A pseudospin-7/2 Bose gas with collision energies 0, 7, 1, 4: bounds for all particle numbers

N bosons share the 8 states of a pseudospin f = 7/2, such as the lowest Landau level of a sphere with 7 vortices. With n_F the number of pairs of total spin F = 1, 3, 5, 7,
H = 7 n₃ + n₅ + 4 n₇.
Bound the ground-state energy E_N for every N, and the energy per pair e = lim 2E_N/N².

Bounds are rounded outwards (lower ones down, upper ones up). Gaps and percentages come from the printed numbers.

The energy per pair is linear in the fractions x_F of pairs with each F, and any condensate bounds it from above. In one Zeeman state the x_F are squared Clebsch–Gordan coefficients, and the energies are about 4 for |7/2⟩, 2.615 for |5/2⟩, 4.140 for |3/2⟩ and 3.124 for |1/2⟩. The lowest has x = (0, 0, 6/13, 7/13). Among all superpositions of two Zeeman states, the following have the two lowest interior minima. The state √p |5/2⟩ + √(1 − p) |−3/2⟩ has (34/13) p² + (592/143) (1 − p)² + (2382/1001) p(1 − p), which is at most 2.151 at p = 0.674. The state √p |5/2⟩ + √(1 − p) |−5/2⟩ has at most (34/13) p² + (34/13) (1 − p)² + 3.8489 p(1 − p), which is at most 2.270 at p = 1/2. Varying all 8 amplitudes gives e ≤ 2.151, with x ≈ (0.126, 0.045, 0.494, 0.335).

For k = 1, …, 7, the rank-k multipole's square, N + 2 Σ R_k(F) n_F with the 6j symbol R_k(F) = 8{7/2 7/2 F; 7/2 7/2 k}, isn't negative. So G_k = Σ R_k(F) x_F ≥ −1/(N − 1), which tends to 0. Minimizing over the x_F under such conditions bounds e from below. Start from e ≥ 0 at x₁ = 1, and each time impose the violated one that gains most.
1. G₁ = (−59 x₁ − 39 x₃ − 3 x₅ + 49 x₇)/63 is −59/63 there. Imposing G₁ ≥ 0 gives e ≥ 1.173, at x₅ = 49/52 and x₇ = 3/52. In its place, G₃ (which was −0.62) would give 1.173, G₆ (which was −0.33) would give 0.729 and G₅ (which was −0.048) would give 0.116.
2. G₂ = (85 x₁ + 5 x₃ − 55 x₅ + 49 x₇)/105 is −7/15 there. Imposing G₂ ≥ 0 gives e ≥ 1.606, at x₁ = 7/36, x₅ = 7/13 and x₇ = 125/468.
3. G₃ = (−143 x₁ + 93 x₃ − 3 x₅ + 49 x₇)/231 is −7/99 there. Imposing G₃ ≥ 0 gives e ≥ 1.998, at x₁ = 7/60, x₅ = 133/260 and x₇ = 29/78.
All 7 now hold. As Σ x_F = 1,
7 x₃ + x₅ + 4 x₇ = 1559/780 + (23/13) G₂ + (1441/260) G₃ + (94/35) x₃,
so for every N, (1559/780) N(N − 1) − (1901/260) N ≤ 2E_N ≤ 2.151 N(N − 1).

Unrounded, the best condensate has G₁ ≈ 0.091, G₂ ≈ 0.00088, G₃ ≈ 0.0051, G₄ ≈ 0.27, G₅ ≈ 0.18, G₆ ≈ 0.043, G₇ ≈ 0.12. With its energy rounded up to 2.151, the excess of 0.153 over 1.998 comes from the certificate's terms (multiplier times value in the unrounded state), led by (94/35)·0.0455 for x₃ (80%) and (1441/260)·0.00515 for G₃ (19%).

Any q of the bosons have at least the q-particle ground energy, so that energy per pair also bounds e. It can be taken for the plain H, or after subtracting the best multiples of the G_k.
q | levels | e ≥, plain | e ≥, with G_k | gap | time
2 | 4 | 0.000 | 1.998 | 13% | <1 ms
3 | 10 | 0.995 | 1.998 | 13% | 70 ms
4 | 24 | 1.372 | 1.998 | 13% | 0.1 s
6 | 94 | 1.663 | 2.020 | 11% | 0.3 s
8 | 289 | 1.796 | 2.033 | 10% | 0.4 s
Gaps are shares of 10/3 − 2.151, the gain over the mean pair energy. So 2.033 ≤ e ≤ 2.151, with the lower bound from the row q = 8, whose own certificate isn't printed. With the energy capped at that upper bound, the linear program proves that the optimal condensate has 0.086 ≤ x₁ ≤ 0.139 and a spin per boson, √(15.75 G₁), of 0.97 to 1.85.

At finite N, the bounds on E_N are:
N | ≥ (same certificate) | ≥ (linear program at this N) | ≤ (diagonalization) | ≤ (condensate)
6 | 8.0 | 13.7 | 25.0 | 32.3
8 | 26.7 | 31.1 | 50.4 | 60.3
9 | 39.0 | 42.3 | 66.5 | 77.5
12 | 88.0 | 88.0 | 127.2 | 142.0
16 | 181.3 | 181.3 | 238.5 | 258.2